Spin- and valley-polarized electrons in graphene's n = 1 Landau level at ν = 1/7 with Coulomb repulsion: bounds in the thermodynamic limit

Spin- and valley-polarized electrons are restricted to graphene's n = 1 Landau level of the infinite plane, at filling ν = 1/7. In units of the magnetic length ℓ and e²/ℓ, the potential's Fourier transform is 2πf(q)/q with f = 1, the level's form factor is F(q) exp(−q²/4) with F = 1 − (1/4) q², and a uniform background cancels the q = 0 term. Bound e, the least energy per particle of a translation-invariant state.

Bounds are rounded outwards (lower ones down, upper ones up). Gaps come from the printed numbers.

A full level has the exchange energy −X, with X = ½∫ f F² exp(−q²/2) dq ≈ 0.430827 (rounded up), and uniform Hartree–Fock has e₀ = −νX ≈ −0.06155. Fourier components b_G of the local filling add Σ b_G² U(G)/(2ν), where U is the direct minus the exchange potential. These periodic states (the crystals are triangular), averaged over translations, bound e from above. Each shows its first shells with |b_G| > 0.002, with U at the unrounded G, and r collects the other shells and the rounding.
Stripes of wave number 1.1, G ≈ 1.10, 2.20, 3.30: e₀ + (7/2)·[2·0.138²·(−0.497) + 2·0.124²·(−0.539) + 2·0.103²·(−0.346) + r] ≤ −0.227, with r ≈ −0.0046.
Electron crystal, G ≈ 1.02, 1.76, 2.04: e₀ + (7/2)·[6·0.110²·(−0.431) + 6·0.066²·(−0.616) + 6·0.051²·(−0.572) + r] ≤ −0.27043, with r ≈ −0.003364.
Two-electron bubbles, G ≈ 0.72, 1.25, 1.44: e₀ + (7/2)·[6·0.109²·0.012 + 6·0.059²·(−0.576) + 6·0.041²·(−0.623) + r] ≤ −0.149, with r ≈ −0.0077.
Three-electron bubbles, G ≈ 0.59, 1.02, 1.18: e₀ + (7/2)·[6·0.109²·0.376 + 6·0.058²·(−0.431) + 6·0.039²·(−0.543) + r] ≤ −0.046, with r ≈ −0.00898.

The pair projector on relative angular momentum m has the Fourier transform 4π L_m(q²) exp(−q²/2), with Laguerre's L_m. A positive-definite interaction costs at least its Hartree energy less its self-energy, which for that projector is ν − (−1)^m per particle. Pairs with even m don't occur, so their energies can be changed freely, and the others can be lowered. So add any pair energies w_m with w_m ≤ 0 for odd m and P(q) = f F² + 2q Σ w_m L_m(q²) ≥ 0 for q ≥ 0. Then e ≥ −X − (6/7) Σ_even w_m + (8/7) Σ_odd w_m.
With w₀, …, w₂ = −0.163, −0.08, 0, Σ w_m L_m(x) = −0.243 + 0.08 x, at x = q². An exact root count shows P ≥ 0, with a local minimum of 0.0015 at q ≈ 1.53. So e ≥ −0.430827 + (−6/7)·(−0.163) + (8/7)·(−0.08) ≥ −0.38255.
With w₀, …, w₈ = −0.3841, −0.2006, −0.1074, −0.0458, −0.0218, −0.0103, −0.0041, −0.0014, 0, Σ w_m L_m(x) = −0.7755 + 0.7259 x − 0.5695 x²/2! + 0.367 x³/3! − 0.1838 x⁴/4! + 0.0643 x⁵/5! − 0.0139 x⁶/6! + 0.0014 x⁷/7!, at x = q². An exact root count shows P ≥ 0, with local minima of 6.2×10⁻⁵ at q ≈ 1.06, 0.0012 at q ≈ 2.04, 0.019 at q ≈ 3.15 and 1.4 at q ≈ 4.34. So e ≥ −0.430827 + (−6/7)·(−0.5174) + (8/7)·(−0.2581) ≥ −0.28232.

The table gives nearly the best such bound, with w_m to six places, as more m are used, so its rows are separate certificates that can beat the more coarsely rounded working above. It also describes the dual optimum (uncertified): the rings where P = 0, which carry all its structure factor, and its pairs per particle in each channel, which would be 2/7 without correlations.
m ≤ | e ≥ | gap | first rings, q | pairs, m = 1, 3, … | time
0 | −0.43083 | 77% | – | – | 80 ms
2 | −0.38212 | 53% | 1.53 | 0 | 0.3 s
4 | −0.30413 | 16% | 1.24, 2.69 | 0, 0 | 0.1 s
6 | −0.28765 | 8.2% | 1.12, 2.26, 3.62 | 0, 0, 0 | 0.3 s
8 | −0.28207 | 5.6% | 1.06, 2.04, 3.13 | 0, 0, 0, 0 | 0.2 s
12 | −0.27996 | 4.6% | 1.02, 1.89, 2.78 | 0, 0, 0, 0 | 0.4 s
20 | −0.27988 | 4.5% | 1.02, 1.88, 2.72 | 0, 0, 0, 0 | 0.5 s
32 | −0.27968 | 4.4% | 1.02, 1.78, 2.11 | 0, 0, 0, 0 | 1 s
So −0.27968 ≤ e ≤ −0.27043, with the lower bound from the row m ≤ 32, whose own certificate isn't printed. Gaps are shares of e₀ − (−0.27043) = 0.20888, and include the trial state's error.

Other fillings, with m ≤ 20:
ν | e ≥ | e ≤ | best state tried
1/6 | −0.29917 | −0.28684 | electron crystal
1/4 | −0.35241 | −0.32630 | electron crystal
1/3 | −0.38900 | −0.34623 | electron crystal
2/5 | −0.40805 | −0.35440 | electron crystal
1/2 | −0.42616 | −0.36133 | electron crystal